From density inequalities to an energy bound: Ta⁴⁵⁺

Ta⁴⁵⁺ (nickel-like tantalum) has 28 electrons and a fixed nucleus, with H = Σᵢ(−½∇ᵢ² − 73/rᵢ) + W (continuum, nonrelativistic, atomic units), where W sums 1/rᵢⱼ over 378 pairs. A state with density ρ has kinetic energy T ≥ K∫ρ^(5/3) with K = 2.235 (Lieb–Thirring, with Frank, Hundertmark, Jex and Nam's constant), and ⟨W⟩ ≥ D(ρ) − C∫ρ^(4/3) with C = 1.68 (Lieb–Oxford), where D is the Hartree energy. Use them to bound Ta⁴⁵⁺'s lowest energy E.

Bounds are rounded outwards (lower ones down, upper ones up). Gaps and percentages come from the printed numbers.

The Hartree–Fock determinant [Ar] 3d¹⁰ ¹S gives E ≤ −13422. It has T = 13423 against K∫ρ^(5/3) = 9937, and a repulsion 217 below its Hartree energy against the allowance C∫ρ^(4/3) = 467 (ρ spherically averaged). So Lieb–Thirring gives away 3486, or 26% of T, and Lieb–Oxford 250.

Without W, Lieb–Thirring gives E ≥ −1.471 × 73² × 28^(1/3) ≥ −23804, where the exact shells give −73²(2/2 + 8/8 + 18/18) ≥ −15987. To keep W, use D(ρ) ≥ ∫Vρ − D(σ), which drops D(ρ − σ) ≥ 0. Here σ is a sum of Gaussians of charges q and radii a, with the potential V = Σq erf(r/a)/r. Then E ≥ 28μ − D(σ) + ∫min[Kρ^(5/3) − Cρ^(4/3) − (73/r − V + μ)ρ], minimized over ρ at each point. With (q, a) = (0.31, 0.0035), (2, 0.016), (6.7, 0.05), (18.9, 0.13) and μ = −140, E ≥ −20861. That is still 4874 below the bare shells.

Instead, apply Lieb–Thirring only to a share ε of T, just to tame the concave term, and keep the rest exact. As f(ρ) = εKρ^(5/3) − Cρ^(4/3) ≥ −C²ρ/(4εK), that costs about εT + 28C²/(4εK) = 13423ε + 8.84/ε, which suggests ε ≈ 0.026. The full bound is best at ε = 0.025, which leaves 28 electrons in h = −0.4875∇² − 73/r + V − C²/(0.1K), a shift of about 12.6. Then (q, a) = (1.3, 0.012), (6.1, 0.051), (20.5, 0.16) gives D(σ) ≤ 2593.56 (the unrounded sum of self-energies near 56.2, 291, 1048 and cross terms near 171, 187, 840) and, per electron, the lower bounds 1s² −2404.04, 2s² −467.38, 2p⁶ −451.10, 3s² −172.42, 3p⁶ −165.21, 3d¹⁰ −152.09, so E ≥ −11306.44 − 2593.56 ≥ −13900.

A better line under f is a tangent to its convex envelope g, taken at the local value of σ: f(ρ) ≥ g(σ) + g′(σ)(ρ − σ). For ε = 0.033, g = f above ρ = (C/(2εK))³ = 1477, where the determinant has about 7.7 electrons. Now h = −0.4835∇² − 73/r + V + g′(σ), with (q, a) = (0.2, 0.0065), (1.3, 0.015), (6.1, 0.053), (20.4, 0.16). The tables give its terms at a few radii (adding V's parts as rounded), and then its filled levels beside the unscreened ones.

r | σ | V | g′(σ)
0.01 | 64600 | 19 + 85 + 128 + 144 = 376 | 108
0.02 | 19000 | 10 + 61 + 124 + 143 = 338 | 27.8
0.05 | 3830 | 4 + 26 + 100 + 139 = 269 | −4.96
0.1 | 814 | 2 + 13 + 61 + 127 = 203 | −9.57
0.2 | 187 | 1 + 7 + 30 + 94 = 132 | −9.57
0.5 | 0.0513 | 0.4 + 2.6 + 12.2 + 40.8 = 56.0 | −9.57

subshell | electrons | −73²/(1.934n²) | determinant's orbital energy | level ≥
1s | 2 | −2755 | −2379 | −2353.63
2s | 2 | −689 | −462 | −461.42
2p | 6 | −689 | −446 | −447.36
3s | 2 | −306 | −165 | −169.00
3p | 6 | −306 | −157 | −162.30
3d | 10 | −306 | −144 | −149.78

With D(σ) ≤ 2619.36 (the unrounded sum of self-energies near 2.46, 44.9, 280, 1038 and cross terms near 17.9, 25.8, 28.7, 162, 186, 833) and ∫[σg′(σ) − g(σ)] ≤ 94.50, E ≥ −11123.86 − 2619.36 − 94.50 ≥ −13838. Other shares, with σ refitted, give:

ε | constant shift: E ≥ | tangent: E ≥ | gain
0.008 | −14420 | −14420 | none
0.02 | −13920 | −13895 | 25
0.07 | −14329 | −13934 | 395
0.1 | −14764 | −14045 | 719

Evaluating each step in the determinant splits the gap (uncertified):

step | constant, ε = 0.025 | tangent, ε = 0.033
Lieb–Oxford | 250.0 | 250.0
Lieb–Thirring on εT | 87.2 | 115.0
replacing f by a line | 135.5 | 46.3
D(ρ − σ) | 0.4 | 0.5
the rest (orbital relaxation, mesh and rounding) | 4.9 | 4.2

The pointwise, constant and tangent bounds miss the determinant by 55%, 3.6% and 3.1% of its energy. In the last, Lieb–Oxford causes 60% of the gap. The bound −13838 closes 84% of the bare shells' gap. Onsager's smearing, which needs no share of T, gives the best bound, E ≥ −13622. The pointwise, constant and tangent bounds took 0.4, 0.6 and 3 seconds, but the constant one started from the σ of Onsager's bound, which took 2.